Weighted clusters for the spin-1 bilinear-biquadratic model on the J₁–J₂ body-centred cubic lattice, J = (1, 1), b = 0.8

Spins 1 sit on the infinite J₁–J₂ body-centred cubic lattice. Its 3D cell has one site (A), and A(1,0,0) is A shifted by (1,0,0) cells. Each cell's seven bonds form two symmetry classes:
class 1, J₁ = 1: A–A(1,0,0), A–A(0,1,0), A–A(0,0,1), A–A(1,1,1) (first neighbours, making a connected net)
class 2, J₂ = 1: A–A(1,1,0), A–A(1,0,1), A–A(0,1,1) (second neighbours, making separate nets)
H = Σ J [Sᵢ·Sⱼ + b (Sᵢ·Sⱼ)²] counts each bond once, with b = 0.8 and ħ = 1. Bound the ground-state energy per site, e.

Bounds are rounded outwards (lower ones down, upper ones up), and a tiny safety margin can shift even round values. Unless stated otherwise, gaps and percentages come from the printed numbers.

Let c₁, c₂ be the means of ⟨S·S⟩ over each class and q₁, q₂ those of ⟨(S·S)²⟩ over each class. Then e = 4c₁ + 3c₂ + 3.2 q₁ + 2.4 q₂. One bond has S·S = −2, −1, 1 at total spin 0, 1, 2, with levels 1.2, −0.2, 1.8. Term by term, e ≥ −7 × 0.2 = −1.4000.

Any state bounds e from above. These repeat a unit along the given cell vectors, perhaps with commuting or disjoint gates on top, so that interval arithmetic can evaluate them on the infinite lattice.
optimized unit | repeated by | e ≤
four unentangled spins | (1,1,2) (1,−1,0) (0,1,−1) | 5.6316
one 10-site and one 6-site cluster | (2,2,0) (2,0,2) (0,2,2) | 5.4604
one 10-site and one 6-site cluster joined by five 3-site gates | (2,2,0) (2,0,2) (0,2,2) | 5.3947

For Anderson's cluster bound, spread one cell's total couplings, 4 for c₁, 3 for c₂, 3.2 for q₁ and 2.4 for q₂, over the matching terms in a cluster, to make an operator W. Averaged over its symmetry copies, ⟨W⟩ = e in the ground state, so e ≥ λ for its lowest eigenvalue λ. The weights can be tuned, and other terms added with weights that cancel over equivalent places, since neither changes that average. These are six of 38 clusters tried with tuned weights, each the best trade-off of bound and simplicity in its size range, except V, picked as a weaker contrast:
I, a tetrahedron: A, A(1,0,0), A(0,0,−1), A(0,−1,−1)
II, a triangle with two of its 25 neighbours: A, A(1,0,0), A(0,0,−1), A(1,1,0), A(0,−1,−1)
III, a tetrahedron with three of its 28 neighbours: A, A(1,0,0), A(0,0,−1), A(0,−1,−1), A(−1,−1,−1), A(1,1,0), A(1,0,−1)
IV, a class-1 bond with six of its 20 neighbours: A, A(1,0,0), A(0,−1,0), A(0,0,−1), A(1,1,0), A(1,0,1), A(0,−1,−1), A(1,1,1)
V, a class-2 square with two of its 34 neighbours and two further sites: A, A(1,1,0), A(1,0,−1), A(0,−1,−1), A(1,0,0), A(0,0,−1), A(2,0,1), A(−1,0,−2)
VI, a class-1 bond with eight of its 20 neighbours: A, A(1,0,0), A(−1,0,0), A(2,0,0), A(0,−1,0), A(0,0,−1), A(1,1,0), A(1,0,1), A(0,−1,−1), A(1,1,1)

The table has certified lower bounds on e, with the number of free weights in brackets. The gap is from a row's best bound to the best trial state's energy, relative to 2.0720, that state's depth below the infinite-temperature energy 112/15.
cluster | sites | bonds by class | equal weights | tuned weights | added pair terms | added four-site terms | gap | seconds
I | 4 | 4+2 | 2.3999 | none free | none free | none free | 145% | <0.1
II | 5 | 6+3 | 2.7081 | 3.3430 (4) | none free | none free | 99% | 0.2
III | 7 | 10+6 | 3.3538 | 3.7725 (16) | 3.7754 (18) | 3.8141 (48) | 76% | 0.9
IV | 8 | 13+6 | 3.2123 | 4.1247 (4) | none free | 4.1604 (7) | 60% | 0.7
V | 8 | 8+7 | 2.9509 | 3.7613 (4) | none free | none free | 79% | 0.8
VI | 10 | 15+6 | 3.3335 | 4.1738 (6) | 4.1957 (10) | not run | 58% | 14
On VI, tuned weights close 41% of the gap from 3.3335 and added pair terms 1.1%. The 7 sites of III beat the 8 of V by 0.0528.

Number the sites of VI from 1 to 10. Each row's terms share its weight evenly.
for | terms | equal weight | mean in a ground state of that W | tuned weight
c₁ | 1–2 | 4/15 | 0.630 | 0.909
c₁ | 1–3, 2–4 | 8/15 | −0.620 | 0.276
c₁ | 1–5, 1–6, 1–10, 2–7, 2–8, 2–9 | 1.6 | −0.508 | 2.132
c₁ | 5–8, 5–9, 6–7, 6–9, 7–10, 8–10 | 1.6 | −0.576 | 0.683
c₂ | 1–7, 1–8, 1–9, 2–5, 2–6, 2–10 | 3 | −0.606 | 3
q₁ | 1–2 | 16/75 | 1.307 | 0.648
q₁ | 1–3, 2–4 | 32/75 | 1.475 | 0.343
q₁ | 1–5, 1–6, 1–10, 2–7, 2–8, 2–9 | 1.28 | 1.253 | 1.747
q₁ | 5–8, 5–9, 6–7, 6–9, 7–10, 8–10 | 1.28 | 1.151 | 0.462
q₂ | 1–7, 1–8, 1–9, 2–5, 2–6, 2–10 | 2.4 | 1.277 | 2.4
Equal weights let c₁ be −0.620 on 1–3 but 0.630 on the equivalent 1–2. Tuning gives these two terms the weights 0.14 and 0.91, and both means become −0.315 in a mixture of the tuned W's lowest states. For total Sᶻ = 4, 5, 6, 7, 8, W's lowest levels are 4.1736, 4.1736, 4.1736, 4.2062, 6.0698, and no other sector goes below the least of them. With these rounded weights, interval Cholesky factorization proves W ≥ 4.1735, so e ≥ 4.1735. The table's 4.1738 comes from a separate certificate, with the weights tuned to seven decimals.

That optimum still tells apart operators that the lattice makes equivalent. Added terms equalize the sets (a), (b) and (c) in turn, each the best of up to four tried, using three of the four further free weights.
set | added terms | mean just before its turn | weight
(a) | S·S on 3–5, 3–6, 3–10, 4–7, 4–8, 4–9 | 0.339 | −0.15
(a) | S·S on 5–6, 5–10, 6–10, 7–8, 7–9, 8–9 | 0.663 | 0.15
(b) | (S·S)² on 3–5, 3–6, 3–10, 4–7, 4–8, 4–9 | 1.166 | −0.12
(b) | (S·S)² on 5–6, 5–10, 6–10, 7–8, 7–9, 8–9 | 1.309 | 0.12
(c) | S·S on 3–7, 3–8, 3–9, 4–5, 4–6, 4–10 | −0.018 | −0.03
(c) | S·S on 5–7, 6–8, 9–10 | 0.063 | 0.03
The ten earlier weights are now 0.91, 0.25, 2.12, 0.72, 3, 0.65, 0.38, 1.67, 0.5, 2.4. With this rounding, W ≥ 4.1934, so e ≥ 4.1934, a gain of 0.0199. With unrounded weights, the three steps bring 54%, 41% and 5% of the gain. The table's 4.1957 comes from a separate certificate, with all ten free weights tuned to seven decimals.

The best lower bound is the table's entry for VI with added pair terms, whose certificate isn't printed. So 4.1957 ≤ e ≤ 5.3947, which is 0.2369 to 1.4359 below the unentangled state's 5.6316.
uncertified mean | optimum of cluster VI | best trial state | difference × coefficient in e
c₁ | −0.2739 | −0.0718 | 0.8084
c₂ | −0.5653 | −0.8415 | −0.8286
q₁ | 1.2522 | 1.1661 | −0.2755
q₂ | 1.2417 | 1.8646 | 1.4950
The last column adds up to 1.1993, which differs from cluster VI's gap of 1.1990 owing to rounding.

Retuning cluster IV, without added terms, at other values of b gives these bounds, beside its uncertified means:
b | e ≥ | c₁ | c₂ | q₁ | q₂
0.2 | −1.7292 | −0.09 | −1.21 | 1.19 | 2.18
0.4 | 0.4247 | −0.17 | −0.99 | 1.15 | 1.87
0.6 | 2.3467 | −0.31 | −0.62 | 1.21 | 1.41
1 | 5.8479 | −0.34 | −0.42 | 1.22 | 1.19
1.2 | 7.5105 | −0.31 | −0.38 | 1.20 | 1.14
1.6 | 10.7694 | −0.26 | −0.37 | 1.19 | 1.11
Used as a trial state at another b, the original ground state has energy e + (4q₁ + 3q₂)(b − 0.8), which can't be below that row's bound. Since e ≤ 5.3947, b = 0.2 gives 4q₁ + 3q₂ ≤ (−1.7292 − 5.3947)/(−0.6) ≤ 11.874.